A particle in a floor plan of 14 rectangles

· · · · A ·
· · · B C ·
· · D E F G
· · H I J ·
K L M N · ·

The columns are 4, 1, 1, 2, 1 and 4 wide, and the rows, from the top, 3, 3, 1, 1 and 4 high. Bound the lowest eigenvalue λ of the continuum −∇² in the lettered region, with ψ = 0 on its walls. How is the kinetic energy shared between the directions?

Bounds, including the ranges in percent, are rounded outwards (lower ones down, upper ones up). Gaps and those ranges come from the printed bounds.

Enlarging the region lowers λ, so the enclosing 13×12 box gives λ ≥ π²(1/169 + 1/144) ≥ 0.1269. Rounding it into a disc of the same area 56 also lowers it (Faber–Krahn), so λ ≥ 2.4048²π/56 ≥ 0.3244. Along a wall-to-wall chord of length ℓ, the kinetic energy is at least π²/ℓ² per unit probability. Summed over the axis-parallel chords through a point, 1/ℓ² is 1/81 + 1/64 = 145/5184 in E and N; 1/64 + 1/64 = 1/32 in F; 1/64 + 1/36 = 25/576 in D and M; 1/81 + 1/16 = 97/1296 in I; 1/64 + 1/16 = 5/64 in J, K and L; 1/36 + 1/16 = 13/144 in H; and no less in A, B, C and G. So λ ≥ 145π²/5184 ≥ 0.2760.

The inscribed 8×4 rectangle KLMN gives λ ≤ 5π²/64 ≤ 0.7711. A better trial state mixes the normalized ground states of two rectangles, each extended by zero: u₁ on KLMN (8×4, level 0.7711) and u₂ on DEHIMN (3×6, level 1.371). Where they overlap, (∫uᵢuⱼ, ∫∇uᵢ·∇uⱼ) is (0.339, 0.146) for u₁u₂. These are rounded to the safe side, and ψ = 5u₁ + u₂ has ∫ψ² ≥ 29.39 and ∫|∇ψ|² ≤ 22.1085, so λ ≤ 0.7523.

Hersch's method gives each shared edge its own number p, and adds p∫ψ² over that edge to the energy on one side and −p∫ψ² on the other, which changes nothing in total. Each rectangle then separates into intervals with these Robin coefficients at their ends (∞ at walls), and λ is at least the lowest rectangle's level. The table gives each interval's two coefficients and its ground state, with rounded constants and coordinates measured within the rectangle, and adds up the exact levels, each rounded down.

rectangle | x ends: ground state | y ends: ground state | level ≥
A | (∞, ∞): sin(πx) | (−3.03, ∞): sinh(3.03(3−y)) | 9.869 − 9.181 = 0.688
B | (∞, 0.64): sin(1.06x) | (−0.69, ∞): sinh(0.665(3−y)) | 1.118 − 0.443 = 0.675
C | (−0.64, ∞): sin(1.00(1−x)) | (−0.6, 3.03): sinh(0.575(3−y) + 0.19) | 1.005 − 0.331 = 0.674
D | (∞, −1.06): sinh(0.427x) | (−0.69, ∞): sin(0.935(1−y)) | −0.183 + 0.874 = 0.691
E | (1.06, 0.73): cos(0.820x − 0.91) | (−0.41, 0.69): sinh(0.0515(1−y) + 0.075) | 0.672 − 0.003 = 0.669
F | (−0.73, 3.03): sin(0.223(1−x) + 0.074) | (0.11, 0.6): cos(0.789y − 0.14) | 0.049 + 0.622 = 0.671
G | (−3.03, ∞): sinh(3.03(4−x)) | (∞, ∞): sin(πy) | −9.181 + 9.869 = 0.688
H | (∞, −0.32): sin(1.34x) | (−1, 0.69): cosh(1.05(1−y) + 0.79) | 1.783 − 1.107 = 0.676
I | (0.32, 1.47): sin(0.751(2−x) + 0.47) | (−0.21, 0.41): cos(0.327y + 0.57) | 0.563 + 0.106 = 0.669
J | (−1.47, ∞): sinh(1.24(1−x)) | (∞, −0.11): sin(1.50y) | −1.550 + 2.242 = 0.692
K | (∞, −0.17): sin(0.237x) | (∞, ∞): sin(πy/4) | 0.056 + 0.616 = 0.672
L | (0.17, −0.1): cos(0.228x − 0.64) | (∞, ∞): sin(πy/4) | 0.051 + 0.616 = 0.667
M | (0.1, 0.17): cos(0.513x − 0.19) | (∞, 1): sin(0.643y) | 0.262 + 0.412 = 0.674
N | (−0.17, ∞): sin(0.659(2−x)) | (∞, 0.21): sin(0.493y) | 0.434 + 0.243 = 0.677

Hence λ ≥ 0.667, set by L. Subdividing tightens this. Each row below uses the optimal p on its grid for the lower bound, and Rayleigh–Ritz with piecewise biquadratic functions for the upper one. Graded parts grow as 1:3:5:… from both ends.

parts per side | numbers p | functions | lower | upper | gap/upper | time
1 | 17 | 35 | 0.673 | 0.726 | 7.3% | 9 ms
2 equal | 90 | 181 | 0.691 | 0.719 | 3.9% | 20 ms
4 equal | 404 | 809 | 0.702 | 0.714 | 1.7% | 70 ms
8 equal | 1704 | 3409 | 0.7078 | 0.7126 | 0.67% | 0.2 s
8 graded | 1704 | 3409 | 0.7096 | 0.7121 | 0.35% | 0.3 s
16 graded | 6992 | 13985 | 0.71128 | 0.71197 | 0.097% | 1.1 s

The certificate's 0.667 closes 88% of the gap between Faber–Krahn's 0.3244 and the upper bound 0.71197.

Let T be the ground state's kinetic energy along the x axis. Multiplying that term by t is the same as dividing lengths along the axis by √t, and the new level is at most 0.71197 + (t − 1)T.

t | lower | upper | hence
0.25 | 0.141 | 0.394 | T ≤ 0.762
0.64 | 0.6126 | 0.6143 | T ≤ 0.277
0.81 | 0.6654 | 0.6668 | T ≤ 0.246
1.21 | 0.7535 | 0.7546 | T ≥ 0.197
1.44 | 0.79605 | 0.79698 | T ≥ 0.191
4 | 1.2116 | 1.2130 | T ≥ 0.166

With 0.71128 ≤ λ ≤ 0.71197, T is 27% to 35% of λ along x (the best trial state has 30.4%).